Stark shift of formyl fluoride at 60 kV/cm

Treat formyl fluoride (SMILES O=CF) as a rigid rotor with principal axes a, b and c, ignoring nuclear spin. Its calculated dipole (B3LYP/def2-TZVPPD) is 0.67 D along the a axis and 1.99 D along the b axis. With no angular momentum about the field, a state is a function of the field's direction n = (x, y, z) in the frame (a, b, c). In GHz, with its rounded rotational constants, a coupling of 0.5034 per D·kV/cm and L = −i n×∇ on the unit sphere,

H = 91.7 L_x² + 11.7 L_y² + 10.4 L_z² − 20.2x − 60.1y.

Bound its lowest eigenvalue E, and how well 60 kV/cm orients the dipole. All claims are about this model, not about experiment.

Bounds, including derived ones and any figure marked "at least", are rounded outwards (lower ones down, upper ones up), and the field term's minimum is rounded down. Gaps and percentages come from the printed bounds.

The field term alone gives E ≥ −63.4039. To use the kinetic energy, take Barta's bound E ≥ min Hψ/ψ with ψ = exp(k·n). The linear part of this local energy is (22.1k_x − 20.2)x + (102.1k_y − 60.1)y, when k_z = 0, and the rest is −91.7(n×k)_x² − 11.7(n×k)_y² − 10.4(n×k)_z². Cancelling the linear part, with k ≈ (0.914, 0.589, 0), proves E ≥ −41.6. The better choice k = (0.4, 0.42, 0) has

Hψ/ψ ≈ −11.36x − 17.218y − 1.835x² + 3.494xy − 1.664y² − 18.048z².

Add 18.05(x² + y² + z² − 1), which is zero, and complete the squares:

16.22(x + 0.1077y − 0.3503)² + 16.2(y − 0.4937)² + 0.00212z² − 23.988.

Done in exact fractions, this gives E ≥ −23.99.

From above, k = (0.6, 0.53, 0) has |⟨n⟩| = coth 2|k| − 1/(2|k|) = 0.460229, with |k| = 0.800562, and energy (0.460229/0.800562)(11.05·0.6² + 51.05·0.53² − 20.2·0.6 − 60.1·0.53). Hence E ≤ −14.74.

For a convergent ladder, keep the spherical harmonics up to J, and within the rest replace the field term by its minimum, about −63.4039. That lowers H and leaves only shell J + 1 coupled; higher shells lie above 10.4(J + 2)(J + 3) − 63.4039. At J = 0 the coupled levels solve E = −20.2²/[3(−41.30 − E)] − 60.1²/[3(38.70 − E)], the rest of shell 1 lies at 40.00, and the bound is the least of all these.

J | lower | Ritz (upper) | gap/|E| | time
0 | −46 | 0 | 306% | 4 ms
1 | −15.7 | −14.1 | 11% | 4 ms
2 | −15.042 | −15.008 | 0.23% | 4 ms
3 | −15.02987 | −15.02948 | 0.0026% | 5 ms
4 | −15.029785 | −15.029782 | 2.0×10⁻⁵% | 6 ms
5 | −15.029785 | −15.029784 | 6.7×10⁻⁶% | 7 ms

So the exponentials miss E by 60% from below and 1.9% from above, and the ladder passes them at J = 1 and J = 2. Second-order perturbation theory, −(20.2²/22.1 + 60.1²/102.1)/3 = −17.95, is too low by at least 2.9. Harmonic libration about the field, with quanta 36.32 and 102.9, gives half their sum less 63.4039, or 6.21, too high by at least 21. Taken alone, the dipole along a gives [−5.2660, −5.2659] and the dipole along b gives [−11.137, −11.136]; their sum is too low by at least 1.3.

E is concave in the field, and its slope against the relative field is −√(20.2² + 60.1²)⟨cos⟩, for the angle between dipole and field. At 59.4 and 60.6 kV/cm it is at least −14.7679 and −15.2933, against at most −15.0297 midway. So (−14.7679 + 15.0297)/0.01 ≤ √(20.2² + 60.1²)⟨cos⟩ ≤ (−15.0297 + 15.2933)/0.01, and for formyl fluoride ⟨cos⟩ lies in [0.4129, 0.4158]. The last Ritz state has ⟨n⟩ = (0.359, 0.317, 0), uncertified, for a dipole along (0.319, 0.948, 0). The next eigenvalue of this H, 22.1 above E without a field, lies in [17.38277, 17.38278] by the last row's matrices, which is 32.4125 to 32.4126 above it.

Gaps and ratios use the printed bounds unless stated. Intermediate decimals and uncertified values are each rounded from full precision, but the libration estimate uses the printed ones. The comparisons with E use the table's best bounds, which are tighter than the worked exponentials'.